A quantum dot of ten unit cubes in three layers

Layer 1:
· A · ·
· B C ·
· D · ·

Layer 2:
· · · ·
E F G H
I · · ·

Layer 3:
· · · ·
· · J ·
· · · ·

Layers are stacked along z, with x to the right and y up the page. Bound the lowest eigenvalue λ of the continuum −∇² in the union of A to J, with ψ = 0 on its surface. Which shared faces matter most to the lower bound?

Bounds are rounded outwards (lower ones down, upper ones up). Gaps and losses come from the printed bounds.

Enlarging the dot lowers λ, so the enclosing 4×3×3 box gives λ ≥ π²(1/16 + 1/9 + 1/9) ≥ 2.810. The ball of the same volume 10, with a radius just under 1.3366, lies lower too (Faber–Krahn), so λ ≥ π²/1.3366² ≥ 5.524. Along a wall-to-wall chord of length ℓ, the kinetic energy is at least π²/ℓ² per unit probability. Summed over the axis-parallel chords through a point, 1/ℓ² is 1/9 + 1/4 + 1/4 = 11/18 in B; 1/16 + 1/9 + 1 = 169/144 in G; 1/16 + 1/4 + 1 = 21/16 in E and F; 1/9 + 1/4 + 1 = 49/36 in C; 1/16 + 1 + 1 = 33/16 in H; 1/9 + 1 + 1 = 19/9 in A, D and J; and no less in I. So λ ≥ 11π²/18 ≥ 6.031.

A plane section, which costs at least its own lowest level (certified separately), can replace two of the chords. Each cube then pays for its section and for the chord normal to it.

normal | sections and their lower bounds | a cheapest cube | λ ≥
x | ABDF 8.10; CGJ 10.96; EI 12.33; H 19.73 | F: 8.10 + π²/16 | 8.71
y | BCEFGHJ 4.14; A, D, I 19.73 | B: 4.14 + π²/9 | 5.23
z | ABCD 8.10; EFGHI 9.31; J 19.73 | C: 8.10 + π²/9 | 9.19

The inscribed 2×1×2 box BCFG gives λ ≤ 3π²/2 ≤ 14.81. A better trial state mixes the normalized ground states of four boxes, each extended by zero: u₁ on BCFG (2×1×2, level 14.81), u₂ on EFGH (4×1×1, level 20.36), u₃ on ABD (1×3×1, level 20.84) and u₄ on CGJ (1×1×3, level 20.84). Where they overlap, (∫uᵢuⱼ, ∫∇uᵢ·∇uⱼ) is (0.509, 6.60) for u₁u₂; (0.258, 1.56) for u₁u₃; (0.486, 6.54) for u₁u₄; (0.415, 4.81) for u₂u₄. These are rounded to the safe side, and ψ = 10u₁ + u₂ + 3u₃ + u₄ has ∫ψ² ≥ 147.21 and ∫|∇ψ|² ≤ 2075.78, so λ ≤ 14.11.

Hersch's method gives each shared face its own number p, and adds p∫ψ² over that face to the energy on one side and −p∫ψ² on the other, which changes nothing in total. Each cube then separates into intervals with these Robin coefficients at their ends (∞ at walls), and λ is at least the lowest cube's level. The table gives each interval's two coefficients and its ground state, with rounded constants and coordinates measured within the cube, and adds up the exact levels, each rounded down.

cube | x ends: ground state | y | z | level ≥
A | (∞, ∞): sin(πx) | (−2.8, ∞): sinh(2.78(1−y)) | (∞, ∞): sin(πz) | 9.86 − 7.72 + 9.86 = 12.00
B | (∞, 1.2): sin(2.09x) | (2.8, 2.8): cos(1.93y − 0.97) | (∞, 0.8): sin(1.96z) | 4.37 + 3.73 + 3.83 = 11.93
C | (−1.2, ∞): sinh(0.790(1−x)) | (∞, ∞): sin(πy) | (∞, 0.1): sin(1.63z) | −0.63 + 9.86 + 2.66 = 11.89
D | (∞, ∞): sin(πx) | (∞, −2.8): sinh(2.78y) | (∞, ∞): sin(πz) | 9.86 − 7.72 + 9.86 = 12.00
E | (∞, −2): sinh(1.92x) | (2.8, ∞): sin(2.43(1−y)) | (∞, ∞): sin(πz) | −3.67 + 5.89 + 9.86 = 12.08
F | (2, 0.3): sin(1.25x + 0.56) | (∞, ∞): sin(πy) | (−0.8, ∞): sin(0.759(1−z)) | 1.55 + 9.86 + 0.57 = 11.98
G | (−0.3, 2.8): sin(0.938(1−x) + 0.32) | (∞, ∞): sin(πy) | (−0.1, 2.8): sin(1.10(1−z) + 0.38) | 0.87 + 9.86 + 1.22 = 11.95
H | (−2.8, ∞): sinh(2.78(1−x)) | (∞, ∞): sin(πy) | (∞, ∞): sin(πz) | −7.72 + 9.86 + 9.86 = 12.00
I | (∞, ∞): sin(πx) | (∞, −2.8): sinh(2.78y) | (∞, ∞): sin(πz) | 9.86 − 7.72 + 9.86 = 12.00
J | (∞, ∞): sin(πx) | (∞, ∞): sin(πy) | (−2.8, ∞): sinh(2.78(1−z)) | 9.86 + 9.86 − 7.72 = 12.00

Hence λ ≥ 11.89, set by C, which beats the planes' 9.19. Subdividing tightens this. Each row below uses the optimal p on its grid for the lower bound, and Rayleigh–Ritz with piecewise triquadratic functions for the upper one. Graded parts grow as 1:3:5 from both ends.

parts per side | numbers p | functions | lower | upper | gap/upper | time
1 | 10 | 21 | 11.96 | 13.34 | 10% | 9 ms
2 equal | 160 | 363 | 12.18 | 13.10 | 7.0% | 30 ms
4 equal | 1600 | 3927 | 12.53 | 12.97 | 3.4% | 0.2 s
4 graded | 1600 | 3927 | 12.66 | 12.95 | 2.2% | 0.3 s
6 graded | 5760 | 14531 | 12.77 | 12.93 | 1.2% | 1.8 s

The undivided cubes give 11.96 with optimal p. Here one face at a time is held at p = 0, a plain Neumann cut, and the others are re-optimized.

face | size of its best p | λ ≥ | loss
A–B or B–D | 2.81 | 10.85 | 1.11
B–C | 1.24 | 11.03 | 0.93
B–F | 0.78 | 11.36 | 0.60
E–F | 2.03 | 11.65 | 0.31
G–J or G–H | 2.81 | 11.69 | 0.27
E–I | 2.81 | 11.88 | 0.08
F–G | 0.21 | 11.95 | 0.01
C–G | 0.20 | 11.95 | 0.01